Building Bazley's bound for ¹Σg⁺, ³Σu⁺ and ¹Σu⁺ in He₄H⁷⁺ (line, R = 1.25 bohr)

Two electrons move in the continuum around fixed nuclei: He(1), He(2), H, He(3) and He(4) lie on a line in that order, with spacing R, where R = 1.25. In atomic units Ĥ = h₁ + h₂ + 1/r₁₂, with h = −∇²/2 − 2/r_He(1) − 2/r_He(2) − 1/r_H − 2/r_He(3) − 2/r_He(4). Energies omit the nuclear repulsion, 2·2/1.25 + 2·4/1.25 + 2·2/2.5 + 4/2.5 + 2·4/3.75 + 4/5 ≈ 15.733. The point group is D∞h, of whose rotations about the z axis only multiples of 45° are used to sort the states. In each of the sectors ¹Σg⁺ (totally symmetric), ³Σu⁺ (transforming like z) and ¹Σu⁺, the levels are E₀ ≤ E₁ ≤ …, with each multiplet counted once. Which configurations carry the lower bound on E₀?

Bounds are rounded outwards (lower ones down, upper ones up), and M's diagonal is rounded up with a margin. Gaps and percentages come from the printed numbers.

The states of h below −1.97 are counted by the eigenvalues above 1 of its Birman–Schwinger kernel. Expanding that in 1925 Sturmians, with a bound on the rest, shows that eigenvalue number 24 is at most 0.996, so there are only 23: 5×σg + 4×σu + 3×πu + 2×πg + δg + δu. Gaussian orbitals |i⟩ approximate those, and 2×σu + σg + πg + πu more, marked °, allow for correlation. Bounds on their residuals prove h ≥ Σ eᵢ|i⟩⟨i| − 1.97(1 − P), where P projects on all 30. These are the main ones used below, with their radius about the centre of charge, their mean inverse distance from each kind of centre (which shows where they sit) and their e:

orbital | √⟨r²⟩ | ⟨1/r_He(1)⟩ | ⟨1/r_He(2)⟩ | ⟨1/r_H⟩ | e
1σg | 1.55 | 0.60 | 1.14 | 0.87 | −5.909
1σu | 1.74 | 0.69 | 1.16 | 0.68 | −5.758
2σg | 2.08 | 0.91 | 0.64 | 0.88 | −4.764
2σu | 2.32 | 1.03 | 0.75 | 0.56 | −4.413
3σg | 1.9 | 0.65 | 0.92 | 1.03 | −3.602
1πu | 1.8 | 0.41 | 0.61 | 0.70 | −3.489
1πg | 2.2 | 0.47 | 0.59 | 0.53 | −3.140
4σg | 2.3 | 0.39 | 0.50 | 0.67 | −2.843
3σu | 2.7 | 0.42 | 0.51 | 0.43 | −2.591
6σg° | 2.3 | 0.57 | 0.90 | 0.60 | −1.713

Without repulsion a configuration has its bare energy, the sum of its e. A state with an electron outside P is only known to lie above −5.909 − 1.97 = −7.879, a ceiling on every bound from these orbitals. Bazley's projection restores part of the repulsion: by Cauchy–Schwarz, 1/r₁₂ is at least the operator that is (Q r₁₂ Q)⁻¹ on a set Q of configurations and 0 elsewhere, so that replacement lowers every level. A bound is set either by an eigenvalue of the matrix inside Q or by something left outside. Q starts from the lowest configuration. Each later step adds the lowest one outside if that holds the bound down, and otherwise the one that gains most at that step. The first few give a certificate: with their bare energies D on a diagonal and a rounded matrix M ≥ Q r₁₂ Q, completing squares in D + M⁻¹ − x leaves as many negative ones as there are eigenvalues below x. That is done with the exact M⁻¹ and shown rounded, without terms under 0.0005, and rounding M and x can leave it a little below the table's row for the same configurations. The conclusions use each table's last row, and not these short certificates.

¹Σg⁺ has 6·7/2 (σg⊗σg) + 6·7/2 (σu⊗σu) + 4·5/2 (πu⊗πu) + 3·4/2 (πg⊗πg) + 1·2/2 (δg⊗δg) + 1·2/2 (δu⊗δu) = 60 configurations. From above, 256 correlated Gaussians give −11.3071, which leaves 0.5109 to recover from bare (1σg)².

added to Q | its bare energy | bound set by | E₀ ≥ | recovered
(1σg)² | −5.909 − 5.909 = −11.818 | (1σu)² | −11.516 | 59.1%
(1σu)² | −5.758 − 5.758 = −11.516 | Q's matrix | −11.349 | 91.8%
1σg 2σg | −5.909 − 4.764 = −10.673 | Q's matrix | −11.334 | 94.7%
1σg 4σg | −5.909 − 2.843 = −8.752 | Q's matrix | −11.332 | 95.1%
1σg 6σg° | −5.909 − 1.713 = −7.622 | Q's matrix | −11.331 | 95.3%
(2σg)² | −4.764 − 4.764 = −9.528 | Q's matrix | −11.330 | 95.5%
(1πu)² | −3.489 − 3.489 = −6.978 | Q's matrix | −11.330 | 95.5%
all 60 |  | Q's matrix | −11.327 | 96.1%

For the first three, with x = −11.335:

rows of M | rows of M⁻¹, to four decimals | diagonal of D + M⁻¹ − x
1.920  −0.902  0.444 | 0.6584  0.2626  −0.0615 | 0.1754
−0.902  2.119  −0.608 | 0.2626  0.6182  0.1202 | 0.4372
0.444  −0.608  2.157 | −0.0615  0.1202  0.5101 | 1.1721

The quadratic form is about 1.172(v₃ − 0.052v₁ + 0.103v₂)² + 0.425(v₂ + 0.633v₁)² + 0.0020v₁². Outside Q nothing is below 1σu 2σu at −10.171, so E₀ ≥ −11.335, against the table's −11.334. Ignoring everything outside Q, (1σg)² alone, with its own ⟨r₁₂⟩, would give the false −11.818 + 1/1.918 ≈ −11.297. Using only M's diagonal would give −11.297, which is 0.0101 above the upper bound.

³Σu⁺ has 6·6 (σg⊗σu) + 4·3 (πu⊗πg) + 1·1 (δg⊗δu) = 49 configurations. From above, 256 correlated Gaussians give −11.2852, which leaves 0.3818 to recover from bare 1σg 1σu.

added to Q | its bare energy | bound set by | E₀ ≥ | recovered
1σg 1σu | −5.909 − 5.758 = −11.667 | Q's matrix | −11.326 | 89.3%
1σu 2σg | −5.758 − 4.764 = −10.522 | Q's matrix | −11.311 | 93.2%
1σg 2σu | −5.909 − 4.413 = −10.322 | Q's matrix | −11.308 | 94.0%
1σu 3σg | −5.758 − 3.602 = −9.360 | Q's matrix | −11.307 | 94.3%
2σg 2σu | −4.764 − 4.413 = −9.177 | Q's matrix | −11.306 | 94.6%
1σu 4σg | −5.758 − 2.843 = −8.601 | Q's matrix | −11.305 | 94.8%
2σu 3σg | −4.413 − 3.602 = −8.015 | Q's matrix | −11.305 | 94.8%
all 49 |  | Q's matrix | −11.304 | 95.1%

For the first three, with x = −11.31:

rows of M | rows of M⁻¹, to four decimals | diagonal of D + M⁻¹ − x
2.94  −0.69  0.43 | 0.3652  0.0851  −0.0348 | 0.0082
−0.69  2.63  −0.81 | 0.0851  0.4416  0.1269 | 1.2296
0.43  −0.81  2.53 | −0.0348  0.1269  0.4418 | 1.4298

The quadratic form is about 1.430(v₃ − 0.024v₁ + 0.089v₂)² + 1.218(v₂ + 0.072v₁)² + 0.0010v₁². Outside Q nothing is below 1σu 3σg at −9.360, so E₀ ≥ −11.31, against the table's −11.308.

¹Σu⁺ has 6·6 (σg⊗σu) + 4·3 (πu⊗πg) + 1·1 (δg⊗δu) = 49 configurations. From above, 256 correlated Gaussians give −10.5981, which leaves 1.0689 to recover from bare 1σg 1σu.

added to Q | its bare energy | bound set by | E₀ ≥ | recovered
1σg 1σu | −5.909 − 5.758 = −11.667 | Q's matrix | −10.780 | 83.0%
1σu 3σg | −5.758 − 3.602 = −9.360 | Q's matrix | −10.763 | 84.6%
1σg 2σu | −5.909 − 4.413 = −10.322 | Q's matrix | −10.742 | 86.5%
2σg 2σu | −4.764 − 4.413 = −9.177 | Q's matrix | −10.732 | 87.5%
1πu 1πg | −3.489 − 3.140 = −6.629 | Q's matrix | −10.725 | 88.1%
1σg 3σu | −5.909 − 2.591 = −8.500 | Q's matrix | −10.720 | 88.6%
2σu 3σg | −4.413 − 3.602 = −8.015 | Q's matrix | −10.715 | 89.1%
all 49 |  | Q's matrix | −10.676 | 92.7%

For the first three, with x = −10.743:

rows of M | rows of M⁻¹, to four decimals | diagonal of D + M⁻¹ − x
1.127  −0.245  −0.287 | 0.9626  0.1582  0.1606 | 0.0386
−0.245  2.177  −0.676 | 0.1582  0.5297  0.1691 | 1.9127
−0.287  −0.676  2.386 | 0.1606  0.1691  0.4863 | 0.9073

The quadratic form is about 1.913(v₂ + 0.083v₁ + 0.088v₃)² + 0.892(v₃ + 0.164v₁)² + 0.0014v₁². Outside Q nothing is below 1σu 2σg at −10.522, so E₀ ≥ −10.743, against the table's −10.742.

Taking out of the full Q every configuration with an orbital of one symmetry lowers the bounds by:

orbitals | ¹Σg⁺ | ³Σu⁺ | ¹Σu⁺
σg | 0.491 (to bare (1σg)²) | 0.363 (to bare 1σg 1σu) | 0.991 (to bare 1σg 1σu)
σu | 0.189 (to bare (1σu)²) | 0.363 (to bare 1σg 1σu) | 0.991 (to bare 1σg 1σu)
πu | 0.001 | under 0.001 | 0.014
πg | under 0.001 | under 0.001 | 0.014
δg | under 0.001 | under 0.001 | under 0.001
δu | under 0.001 | under 0.001 | under 0.001

The full bounds took 44 s. In the vector that attains each (uncertified), the slack comes from the projected repulsion and from replacing h by e. Those two parts reach from the unrounded bound up to that vector's own true energy, and so need not add up to the gap to the Gaussians' upper bound. That gap is also given relative to the ionization energy (the ion's ground energy, from a separate trial function, less this level's upper bound: −5.901 + 11.307 = 5.406 for ¹Σg⁺, −5.901 + 11.285 = 5.384 for ³Σu⁺, −5.901 + 10.598 = 4.697 for ¹Σu⁺).

sector | leading weights | true − projected repulsion | ⟨h₁ + h₂⟩ − bare | gap
¹Σg⁺ | (1σg)² 0.682, (1σu)² 0.306, 1σg 2σg 0.010 | 0.3894 − 0.3851 = 0.0043 | 0.0164 | 0.0199 (0.37%)
³Σu⁺ | 1σg 1σu 0.991, 1σu 2σg 0.0067, 1σg 2σu 0.0013 | 0.3548 − 0.3537 = 0.0011 | 0.0169 | 0.0188 (0.35%)
¹Σu⁺ | 1σg 1σu 0.941, 1σg 2σu 0.032, 1σu 2σg 0.013 | 0.9793 − 0.8972 = 0.0821 | 0.0154 | 0.0779 (1.7%)